Two-electron density-matrix bounds for the octatetraene radical cation (C₈H₁₀⁺), (7e, 8o)

The model geometry is planar C2h, with these bond lengths in Å: C1–C2, C7–C8 1.35; C2–C3, C6–C7 1.41; C3–C4, C5–C6 1.38; C4–C5 1.40; C1–H1, C8–H9 1.08; C1–H2, C8–H10 1.08; C2–H3, C7–H8 1.08; C3–H4, C6–H7 1.08; C4–H5, C5–H6 1.08. Angles: C5–C4–C3 123°, C2–C3–C4 123°, C1–C2–C3 122°, H5–C4–C3 119°, H4–C3–C4 119°, H3–C2–C3 118°, H1–C1–C2 122°, H2–C1–C2 122°. Dihedrals: C5–C4–C3–C2 180°, C6–C5–C4–C3 180°, C1–C2–C3–C4 180°, H1–C1–C2–C3 180°. H is the Coulomb Hamiltonian of 7 electrons in the 8 natural orbitals of a ²Bg CASSCF/6-31G solution, with 25 inner orbitals (13 ag, 12 bu) kept full. This finite model is defined by its integrals in double precision, and its lower bounds say nothing about the continuum.

Orbitals (C2h labels; main atomic weights):
1 (au): π(C–C); C4/C5 2p 48%, C3/C6 2p 32%
2 (bg): π(C–C); C2/C7 2p 45%, C3/C6 2p 27%
3 (au): π(C–C); C1/C2/C7/C8 2p 72%, C4/C5 2p 28%
4 (bg): mixed π; C3/C6 2p 41%, C1/C8 2p 36%
5 (au): π*(C1–C2, C7–C8); C1/C8 2p 54%, C2/C7 2p 20%
6 (bg): π*(C1–C2, C7–C8); C2/C7 2p 46%, C1/C8 2p 39%
7 (au): π*(C–C); C3/C6 2p 53%, C2/C7 2p 29%
8 (bg): π*(C–C); C4/C5 2p 63%, C3/C6 2p 30%

The determinant Φ with occupations |22210000⟩ and unpaired spins up lies at −308.3412 hartree. E is H's lowest doublet eigenvalue, in millihartree (mEh) from there, and −E will be called the correlation energy. How closely does each positivity condition bound E, and what does it forbid?

Energy bounds are rounded outwards (lower ones down, upper ones up). The gaps and percentages that follow come from the printed numbers, and are rounded down where marked ≥.

⟨H⟩ is linear in the one- and two-electron density matrices (the moments), so its minimum under conditions that every state obeys is a lower bound, here certified in interval arithmetic. The minimizing moments are called the optimum. With annihilators a, occupations n = a†a and their total N, ⟨B†B⟩ ≥ 0 for any linear combination B of monomials aa (D), a†a† (Q) or a†a (G). For aaa (T1) or a†aa (T2), the three-electron terms cancel in ⟨B†B + BB†⟩ ≥ 0. With S_z = S = 1/2, the sum rules are ⟨X(N↑ − 4)⟩ = ⟨X(N↓ − 3)⟩ = ⟨XS₊⟩ = 0 for X = 1 or a†a. They fix 6 ↑↑, 12 ↑↓ and 3 ↓↓ electron pairs, and 6, 20 and 10 hole pairs. The 1,524 distinct moments fill blocks of these sizes.
operators | Ag | Bg | Au | Bu
D, Q, ΔS_z = 0 | 32 | 0 | 0 | 32
D, Q, ΔS_z = ±1 | 12 | 0 | 0 | 16
G, ΔS_z = 0 | 64 | 0 | 0 | 64
G, ΔS_z = ±1 | 32 | 0 | 0 | 32
T1, ΔS_z = ±1/2 | 0 | 112 | 112 | 0
T1, ΔS_z = ±3/2 | 0 | 28 | 28 | 0
T2, ΔS_z = ±1/2 | 0 | 368 | 368 | 0
T2, ΔS_z = ±3/2 | 0 | 112 | 112 | 0

H couples Φ by V = 60 mEh to a function with occupations |22111000⟩ that lies Δ = 356 above it, so those two alone reach about Δ/2 − √(V² + Δ²/4) = −9.8. Full CI (1,176 ²Bg functions) gives a state Ψ with the leading weights |22210000⟩ 0.848, |22111000⟩ 0.024, |21111100⟩ 0.014, |22012000⟩ 0.012, |21210100⟩ 0.010, |22101100⟩ 0.0077 and occupations 1.945, 1.922, 1.884, 0.989, 0.112, 0.076, 0.042, 0.030. Ψ proves E ≤ −99.150 and is numerically exact, so a lower bound's gap to that is its own slack. Among cheaper upper bounds, CISD (140 functions) gives −90.7, CISDT (492 functions) gives −95.0 and CISDTQ (919 functions) gives −98.959, with excitations counted by orbital occupations.

In the ladder, Pauli caps each spin orbital at one electron. An eigenvalue is the least value of a condition's mean square over B with coefficients of norm 1, and the last column has those below −10⁻⁵ of the next two conditions, at each optimum.
conditions | E ≥ | gap | gap over −E | seconds | eigenvalues
D | −2257 | 2157.85 | 2176% | 1 | Q −2.5, G −8.8
D+Pauli | −1840 | 1740.85 | 1756% | 1.0 | Q −1.0, G −4.6
DQ | −914 | 814.85 | 822% | 1.2 | G −2.4, T1 −0.50
DG | −124.5 | 25.35 | 26% | 1.3 | Q −0.038, T1 −0.043
DQG | −118.67 | 19.52 | 20% | 1.4 | T1 −0.026, T2 −0.033
DQG+T1 | −104.59 | 5.44 | 5.5% | 2.8 | T2 −0.0072
DQG+T2 | −100.187 | 1.037 | 1.0% | 19 | T1 −0.0015
DQG+T1+T2 | −99.842 | 0.692 | 0.70% | 21 | –

D alone lets orbital 2 [π(C–C)] hold 3.33 electrons, and Pauli closes 19% of the D gap.

The D+Pauli optimum violates Q, for example on orbitals 1 [π(C–C)] and 4 [mixed π]. For B = a†₁↑a†₄↑, B†B = (1−n₁↑)(1−n₄↑) = 1 − n₁↑ − n₄↑ + n₁↑n₄↑ has the mean 0.001 in Ψ, but −0.868 in that optimum. In all, Q closes 53% of the D+Pauli gap. Imposing this inequality alone gives E ≥ −1815, or 2.7% of the gain from Q. All of Q on these 2 orbitals gives E ≥ −1778, or 6.7% of that gain.

The DQ optimum violates G, for example on orbitals 1 [π(C–C)], 4 [mixed π], 6 [π*(C1–C2, C7–C8)] and 7 [π*(C–C)]. Take B₁ = a†₇↑a₆↑ and B₂ = a†₁↑a₄↑.
rounded mean of | Ψ | DQ
B₁†B₁ = n₆↑(1−n₇↑) = n₆↑ − n₆↑n₇↑ | 0.043 | 0.232
B₂†B₂ = (1−n₁↑)n₄↑ = n₄↑ − n₁↑n₄↑ | 0.020 | 0.157
B₁†B₂ = a†₆↑a₇↑a†₁↑a₄↑ = a†₁↑a†₆↑a₇↑a₄↑ | 0.000 | 0.983
In the last column the cross term's size exceeds the Cauchy–Schwarz limit √(0.232×0.157) = 0.191. For B = B₁ − B₂, ⟨B†B⟩ = 0.232 + 0.157 − 2×0.983 = −1.577, against 0.063 in Ψ. In all, G closes 98% of the DQ gap. Imposing this 2×2 block alone gains next to nothing. All of G on these 4 orbitals gains next to nothing.

The DG optimum violates Q, for example on orbitals 2, 3 [π(C–C)], 4 [mixed π] and 5 [π*(C1–C2, C7–C8)]. Take B₁ = a†₅↑a†₅↓, B₂ = a†₄↑a†₄↓, B₃ = a†₃↑a†₃↓ and B₄ = a†₂↑a†₂↓.
rounded mean of | Ψ | DG
B₁†B₁ = (1−n₅↑)(1−n₅↓) = 1 − n₅↑ − n₅↓ + n₅↑n₅↓ | 0.909 | 0.877
B₂†B₂ = (1−n₄↑)(1−n₄↓) = 1 − n₄↑ − n₄↓ + n₄↑n₄↓ | 0.024 | 0.074
B₃†B₃ = (1−n₃↑)(1−n₃↓) = 1 − n₃↑ − n₃↓ + n₃↑n₃↓ | 0.022 | 0.040
B₄†B₄ = (1−n₂↑)(1−n₂↓) = 1 − n₂↑ − n₂↓ + n₂↑n₂↓ | 0.012 | 0.025
B₁†B₂ = a₅↓a₅↑a†₄↑a†₄↓ = a†₄↑a†₄↓a₅↓a₅↑ | −0.001 | −0.023
B₁†B₃ = a₅↓a₅↑a†₃↑a†₃↓ = a†₃↑a†₃↓a₅↓a₅↑ | −0.107 | −0.101
B₁†B₄ = a₅↓a₅↑a†₂↑a†₂↓ = a†₂↑a†₂↓a₅↓a₅↑ | −0.063 | −0.082
B₂†B₃ = a₄↓a₄↑a†₃↑a†₃↓ = a†₃↑a†₃↓a₄↓a₄↑ | −0.002 | −0.045
B₂†B₄ = a₄↓a₄↑a†₂↑a†₂↓ = a†₂↑a†₂↓a₄↓a₄↑ | −0.001 | −0.019
B₃†B₄ = a₃↓a₃↑a†₂↑a†₂↓ = a†₂↑a†₂↓a₃↓a₃↑ | 0.012 | 0.004
For B = B₁ + 3B₂ + 4B₃ + 3B₄, the last column gives ⟨B†B⟩ = 0.877 + 9×0.074 + 16×0.040 + 9×0.025 − 6×0.023 − 8×0.101 − 6×0.082 − 24×0.045 − 18×0.019 + 24×0.004 = −0.356, against 0.567 in Ψ. In all, Q closes 23% of the DG gap. Imposing this 4×4 block alone gains next to nothing. All of Q on these 4 orbitals gives E ≥ −124.3, or 3.4% of the gain from Q.

The DQG optimum violates T1, for example on orbitals 3 [π(C–C)], 4 [mixed π] and 5, 6 [π*(C1–C2, C7–C8)]. Take B₁ = a₆↑a₅↑a₄↓ and B₂ = a₆↑a₄↑a₃↓ (braces are anticommutators).
rounded mean of | Ψ | DQG
{B₁†, B₁} = n₄↓n₅↑n₆↑ + (1−n₄↓)(1−n₅↑)(1−n₆↑) = 1 − n₄↓ − n₅↑ − n₆↑ + n₄↓n₅↑ + n₄↓n₆↑ + n₅↑n₆↑ | 0.885 | 0.849
{B₂†, B₂} = n₃↓n₄↑n₆↑ + (1−n₃↓)(1−n₄↑)(1−n₆↑) | 0.035 | 0.009
{B₁†, B₂} = [n₆↑ + (1−n₆↑)]a†₄↓a†₅↑a₄↑a₃↓ = a†₄↓a†₅↑a₄↑a₃↓ | −0.121 | −0.130
In the last column the cross term's size exceeds the Cauchy–Schwarz limit √(0.849×0.009) = 0.087. For B = B₁ + 5B₂, ⟨B†B + BB†⟩ = 0.849 + 25×0.009 − 10×0.130 = −0.226, against 0.550 in Ψ. In all, T1 closes 72% of the DQG gap. Imposing this 2×2 block alone gives E ≥ −118.65, or 0.1% of the gain from T1. All of T1 on these 4 orbitals gives E ≥ −118.51, or 1.1% of that gain.

The DQG optimum violates T2, for example on orbitals 3 [π(C–C)], 5 [π*(C1–C2, C7–C8)] and 7 [π*(C–C)]. Take B₁ = a†₇↑a₇↓a₃↓ and B₂ = a†₇↑a₅↓a₃↓.
rounded mean of | Ψ | DQG
{B₁†, B₁} = n₃↓(1−n₇↑)n₇↓ + (1−n₃↓)n₇↑(1−n₇↓) = n₇↑ − n₃↓n₇↑ + n₃↓n₇↓ − n₇↑n₇↓ | 0.0096 | 0.0079
{B₂†, B₂} = n₃↓n₅↓(1−n₇↑) + (1−n₃↓)(1−n₅↓)n₇↑ | 0.0169 | 0.0024
{B₁†, B₂} = [n₃↓(1−n₇↑) − (1−n₃↓)n₇↑]a†₇↓a₅↓ = (n₃↓ − n₇↑)a†₇↓a₅↓ | 0.0011 | 0.0092
In the last column the cross term's size exceeds the Cauchy–Schwarz limit √(0.0079×0.0024) = 0.0044. For B = B₁ − B₂, ⟨B†B + BB†⟩ = 0.0079 + 0.0024 − 2×0.0092 = −0.0081, against 0.0243 in Ψ. In all, T2 closes 95% of the DQG gap. Imposing this 2×2 block alone gains next to nothing. All of T2 on these 3 orbitals gives E ≥ −118.64, or 0.2% of the gain from T2.

T2 closes 87% of the DQG+T1 gap. Its eigenvalue −0.0072 at that optimum belongs to B = 0.30 a†₅↑a₆↑a₄↑ + 0.27 a†₄↓a₅↓a₄↑ + 0.24 a†₆↑a₇↑a₄↑ − 0.22 a†₄↓a₇↓a₄↑ − 0.19 a†₇↑a₈↑a₄↑ + …

The optima's moments, here and above, are uncertified. In this selection, n with no arrow counts both spins, and S is an orbital's spin.
rounded mean of | Ψ | DQG+T1+T2 | DQG+T1 | DQG | DQ
n₁ | 1.945 | 1.944 | 1.941 | 1.928 | 0.999
n₂ | 1.922 | 1.920 | 1.912 | 1.902 | 0.997
n₃ | 1.884 | 1.879 | 1.863 | 1.821 | 0.993
n₄ | 0.989 | 0.989 | 0.996 | 0.993 | 0.997
n₅ | 0.112 | 0.116 | 0.127 | 0.152 | 0.970
n₆ | 0.076 | 0.077 | 0.081 | 0.089 | 0.807
n₇ | 0.042 | 0.044 | 0.046 | 0.064 | 0.648
n₈ | 0.030 | 0.031 | 0.033 | 0.050 | 0.590
a†₅↑a†₅↓a₃↓a₃↑ | −0.107 | −0.108 | −0.112 | −0.092 | −0.219
a†₆↑a†₆↓a₃↓a₃↑ | −0.071 | −0.072 | −0.072 | −0.086 | 0.187
a†₅↑a†₅↓a₂↓a₂↑ | −0.063 | −0.062 | −0.058 | −0.073 | −0.287
S₅·S₆ | −0.017 | −0.017 | −0.014 | −0.012 | 0.087
S₂·S₃ | −0.015 | −0.015 | −0.011 | −0.009 | −0.032

So −99.842 ≤ E ≤ −99.150. CISD provably holds at least 90.7/118.67 ≥ 76.4% of the correlation energy by DQG, and 90.7/99.842 ≥ 90.8% by DQG+T1+T2.